Frustrating spins 5/2 on an edge-capped square

All 5 sites have spin s = 5/2. H = Σ J Sᵢ·Sⱼ over 6 bonds:
J = 1 on 1–2, 1–4, 2–3, 2–5, 3–4
J = x on 1–5
As x rises from 0, bound the first point x* at which the ground state's total spin changes.

Bounds are rounded outwards (lower ones down, upper ones up), and the intercepts and slopes of the states' lines are rounded up. Percentages come from the printed bounds.

Write H = A + xB. For x ≤ 0, Lieb–Mattis applies to the sublattices {1,3,5} and {2,4}, of spins 3×5/2 = 15/2 and 2×5/2 = 5, so S = 5/2. Let E be the lowest energy with S = 5/2, and F that of the other 12 sectors. Certified diagonalization (<0.1 s) gives, at x = 0:
S | multiplets | energy ≥ | slope ⟨B⟩ ≤
1/2 | 45 | −30.096 | −1.140
3/2 | 84 | −32.986 | 2.080
5/2 | 111 | −35.867 | 5.976
7/2 | 120 | −33.395 | 5.802
9/2 | 115 | −30.080 | 5.689
11/2 | 100 | −25.866 | 5.645
The 7 sectors left out have energy ≥ −20.709.

Split B into solvable pieces:
  S₁·S₅ ≥ −(5/2)×(5/2 + 1) = −8.75
So B ≥ −8.75. By Weyl, F ≥ −33.395 − 8.75x while E's state at x = 0 gives E ≤ −35.866 + 5.976x, so x* ≥ 2.471/14.726 ≥ 0.167.

E and F are concave, so they lie above their chords and below their states' lines ⟨A⟩ + x⟨B⟩. The spin holds while one of E's lines is under F's chords, and has changed once one of F's lines is under E's chords. A coarse scan first finds the spin changed at x = 1, so start there.
x = 1: E ≥ −31.622 with line −29.689 − 1.931x, and F ≥ −32.758 (S = 1/2) with line −28.865 − 3.891x.
  −35.866 + 5.976x minus F's chord is −2.471 at 0 and 2.868 at 1, so x* ≥ 1×2.471/5.339 ≥ 0.46.
  −28.865 − 3.891x minus E's chord is 7.002 at 0 and −1.134 at 1, so x* ≤ 1×7.002/8.136 ≤ 0.87.
x = 0.7: E ≥ −32.018 with line −34.893 + 4.108x, and F ≥ −32.328 (S = 3/2) with line −32.139 − 0.268x.
  −34.893 + 4.108x minus F's chord is −1.498 at 0 and 0.3106 at 0.7, so x* ≥ 0.7×1.498/1.8086 ≥ 0.579.
  −32.139 − 0.268x minus E's chord is 3.728 at 0 and −0.3086 at 0.7, so x* ≤ 0.7×3.728/4.0366 ≤ 0.647.
x = 0.6: E ≥ −32.474 with line −35.422 + 4.916x, and F ≥ −32.326 (S = 3/2) with line −32.446 + 0.202x.
  [0, 0.6] is safe: at worst, at 0.6, −32.472 < −32.326.
  −35.422 + 4.916x minus F's chord is −0.1464 at 0.6 and 0.3472 at 0.7, so x* ≥ 0.6 + 0.1×0.1464/0.4936 ≥ 0.6296.
  −32.446 + 0.202x minus E's chord is 0.1492 at 0.6 and −0.2866 at 0.7, so x* ≤ 0.6 + 0.1×0.1492/0.4358 ≤ 0.6343.
x = 0.637: E ≥ −32.296 with line −35.2752 + 4.6772x, and F ≥ −32.3208 (S = 3/2) with line −32.35 + 0.0462x.
  −35.2752 + 4.6772x minus F's chord is −0.14288 at 0.6 and 0.0249764 at 0.637, so x* ≥ 0.6 + 0.037×0.14288/0.1678564 ≥ 0.6314.
  −32.35 + 0.0462x minus E's chord is 0.15172 at 0.6 and −0.0245706 at 0.637, so x* ≤ 0.6 + 0.037×0.15172/0.1762906 ≤ 0.6319.

So 0.6314 ≤ x* ≤ 0.6319. The width is 0.079% of the lower end, and Weyl's bound reached 26% of that end. To first order in x, S = 3/2 would cross at (−32.986 + 35.867)/(5.976 − 2.08) ≈ 0.739. Classical spins start to cant near 0.571. Further diagonalization finds a ground state with S = 3/2 at x = 0.634; S = 1/2 at x = 1; S = 3/2 at x = 1.5, 2 and 3; S = 5/2 at x = 5 and 10.